A particle in a convex heptagon

The vertices are A(0, 0), B(6, 1), C(8, 2), D(7, 5), E(5, 5), F(1, 4) and G(0, 1). Bound the lowest eigenvalue λ of the continuum −∇² with hard walls.

Bounds are rounded outwards (lower ones down, upper ones up), and mean energies are rounded up. Gaps and errors come from the printed bounds.

Each side has a linear function d that vanishes on it, and a point's distance from it is d/|∇d|.

side | function | length | value at (4, 3) | length/distance
AB | d₁ = 6y − x | √37 | 14 | 37/14
BC | d₂ = 2y + 4 − x | √5 | 6 | 5/6
CD | d₃ = 26 − 3x − y | √10 | 11 | 10/11
DE | d₄ = 5 − y | 2 | 2 | 1
EF | d₅ = x + 15 − 4y | √17 | 7 | 17/7
FG | d₆ = 3x + 1 − y | √10 | 10 | 1
GA | d₇ = x | 1 | 4 | 1/4

The area is S = 28, the perimeter P = 21.766, and the last column adds up to Q = 9.0639. As d₁ + 2d₄ + d₅ = 25, the inradius is R ≤ 25/(√37 + 2 + √17) ≤ 2.049. With j = 2.4048255… the first zero of J₀, the classical inequalities for convex regions give:

name | inequality | bound
Hersch | λ ≥ (π/2R)² | 0.5877
Makai | λ ≥ (πP/4S)² | 0.3727
Faber–Krahn | λ ≥ πj²/S | 0.6488
Pólya–Szegő | λ ≤ j²Q/2S | 0.9361
Pólya | λ ≤ (πP/2S)² | 1.492

Next, |∇ψ|² = (∂yψ)² + (∂xψ)². The longest chords in these directions are (25/6)×(0, 1) (between E and (5, 5/6)) and (23/3)×(1, 0) (between C and (1/3, 2)). On a chord t×v, the squared derivative along v costs at least π²/t², so λ ≥ π²(36/625 + 9/529) ≥ 0.7364.

Barta's bound is the infimum of −∇²φ/φ for a positive φ. With φ = d₁ d₃ d₅ d₇^0.9 that ratio is

0.09/d₇² + 6/(d₁d₃) + 50/(d₁d₅) + 1.8/(d₁d₇) − 2/(d₃d₅) + 5.4/(d₃d₇) − 1.8/(d₅d₇).

Exact Bernstein coefficients on 21 triangles show it to be at least 0.617. At (4.3, 3.1), where d = (14.3, 5.9, 10, 1.9, 6.9, 10.8, 4.3), it is 0.6188. This bound is below Faber–Krahn's.

Crouzeix–Raviart elements prove λ₂ ≥ 1.41, so Temple's bound is mean − variance/(1.41 − mean). The trial states are d₁d₂d₃d₄d₅d₆d₇ times a polynomial. The mean energy and variance below belong to the polynomial that is best for Temple, and Rayleigh's upper bound has its own.

degree | terms | mean | variance | Temple | Rayleigh | gap/Rayleigh | time
0 | 1 | 0.9381 | 0.716 | no bound | 0.9381 | – | 9 ms
1 | 3 | 0.9257 | 0.619 | no bound | 0.9076 | – | 10 ms
2 | 6 | 0.8868 | 0.521 | no bound | 0.8512 | – | 10 ms
4 | 15 | 0.9189 | 0.32309 | 0.2610 | 0.8343 | 69% | 20 ms
6 | 28 | 0.9538 | 0.2104 | 0.4925 | 0.8293 | 41% | 40 ms
8 | 45 | 0.9802 | 0.16221 | 0.6027 | 0.8274 | 27% | 70 ms

Lehmann–Goerisch with 981 quintic finite-element functions gives 0.8254974 ≤ λ ≤ 0.8254979. Measured from the latter, Temple's error at degree 8 is about 120 times Rayleigh's. At E, with 166.0°, ψ grows as r^1.08, but these polynomials as r².